Building the Kantorovich potential of three electrons on 11 sites of a simple cubic lattice

A finite lattice model has three electrons, at most one per site. The sites are A (0,1,0), B (0,1,1), C (0,2,1), D (0,1,2), E (1,1,2), F (0,2,2), G (0,0,3), H (0,1,3), J (0,2,3), K (1,2,3), L (0,0,4). The Coulomb pair energy 60/r is rounded to w = 60, 42, 35, 30, 27, 24, 21, 20, 19, 18, 17, 15 at squared distances r² = 1, 2, 3, 4, 5, 6, 8, 9, 10, 11, 13, 17. The mean occupations are ρ = A 0.1, B 0.1, C 0.1, D 0.1, E 0.1, F 0.1, G 0.3, H 0.3, J 0.2, K 0.8, L 0.8. A plan is a mixture of configurations (lists of occupied sites) with these means, and V is the least mean repulsion of any plan. No quantum state with these occupations has less.

The pair energies are
   B  C  D  E  F  G  H  J  K  L
A 60 42 30 27 27 19 20 19 18 15
B    60 60 42 42 27 30 27 24 19
C       42 35 60 21 27 30 27 17
D          60 60 42 60 42 35 27
E             42 35 42 35 42 24
F                27 42 60 42 21
G                   60 30 27 60
H                      60 42 42
J                         60 27
K                            24

Given any potential u on the sites, call a configuration's repulsion minus its sum of u its net energy. If c is the lowest of the 165 net energies, averaging gives V ≥ c + Σ u_i ρ_i. Start from u = 0. The lowest configuration is AKL, so V ≥ c = 18 + 15 + 24 = 57.

If every lowest configuration has at most k electrons in a set S, but ρ(S) > k, raising u on S by δ gains δ(ρ(S) − k), until a fuller configuration ties. Each step scans many sets for an S with a large gain. It lists the configurations that are lowest, then one that ties with them soonest and its present net energy.
1. S = GHJKL has ρ = 2.4 but gets 2 from AKL. HKL has 3 there, at 108, so δ = 51. Now u = (0, 0, 0, 0, 0, 0, 51, 51, 51, 51, 51), c = −45, V ≥ 77.4.
2. S = DEF has ρ = 0.3 but gets none from AKL, HKL. DKL has 1 there, at 86 − 51 − 51 = −16, so δ = 29. Now u = (0, 0, 0, 29, 29, 29, 51, 51, 51, 51, 51), c = −45, V ≥ 86.1.
3. S = BC has ρ = 0.2 but gets none from AKL, DKL, EJL, HKL. BKL has 1 there, at 67 − 51 − 51 = −35, so δ = 10. Now u = (0, 10, 10, 29, 29, 29, 51, 51, 51, 51, 51), c = −45, V ≥ 88.1.
4. S = ABCDEFGH has ρ = 1.2 but gets 1 from AKL, BKL, DKL, EJL, HKL. AGK has 2 there, at 64 − 51 − 51 = −38, so δ = 7. Now u = (7, 17, 17, 36, 36, 36, 58, 58, 51, 51, 51), c = −52, V ≥ 89.5.
5. S = ABCDFGHJL has ρ = 2.1 but gets 2 from AGK, AKL, BKL, DKL, EJL, HKL. AGJ has 3 there, at 68 − 7 − 58 − 51 = −48, so δ = 4. Now u = (11, 21, 21, 40, 36, 40, 62, 62, 55, 51, 55), c = −60, V ≥ 89.9.
6. S = GL has ρ = 1.1 but gets 1 from AGJ, AGK, AJL, AKL, BKL, DKL, EJL, HKL. GKL has 2 there, at 111 − 62 − 51 − 55 = −57, so δ = 3. Now u = (11, 21, 21, 40, 36, 40, 65, 62, 55, 51, 58), c = −63, V ≥ 90.2.
7. S = CF has ρ = 0.2 but gets none from AGJ, AGK, AJL, AKL, BKL, DKL, EJL, GKL, HKL. CGK has 1 there, at 75 − 21 − 65 − 51 = −62, so δ = 1. Now u = (11, 21, 22, 40, 36, 41, 65, 62, 55, 51, 58), c = −63, V ≥ 90.4.

The lowest configurations can now be mixed into ρ, and such a plan attains the bound:
probability | configuration | repulsion | sum of u
0.3 | HKL | 42 + 42 + 24 = 108 | 171
0.1 | AGJ | 19 + 19 + 30 = 68 | 131
0.1 | BKL | 24 + 19 + 24 = 67 | 130
0.1 | CGK | 21 + 27 + 27 = 75 | 138
0.1 | DKL | 35 + 27 + 24 = 86 | 149
0.1 | EJL | 35 + 24 + 27 = 86 | 149
0.1 | FKL | 42 + 21 + 24 = 87 | 150
0.1 | GKL | 27 + 60 + 24 = 111 | 174
Hence V = 0.3·108 + 0.1·68 + 0.1·67 + 0.1·75 + 0.1·86 + 0.1·86 + 0.1·87 + 0.1·111 = 90.4, which is 38.51 below the mean field, Σ_{i<j} w_ij ρ_i ρ_j = 128.91. Relative to that 38.51, the gap was 87% initially, 11% after step 2, 2.3% after step 4 and 0.52% after step 6.

An error in the potential leaves the bound valid, at this price:
change | a lowest configuration | change in c | change in Σ u_i ρ_i | loss
u_K + 5 | AGK | −5 | 4 | 1
u_K − 5 | AGJ | 0 | −4 | 4
u_G + 5 | AGJ | −5 | 1.5 | 3.5
u_G − 5 | AJL | 0 | −1.5 | 1.5
u_J + 5 | AGJ | −5 | 1 | 4
u_J − 5 | AGK | 0 | −1 | 1
u_B + 5 | BKL | −5 | 0.5 | 4.5
u_B − 5 | AGJ | 0 | −0.5 | 0.5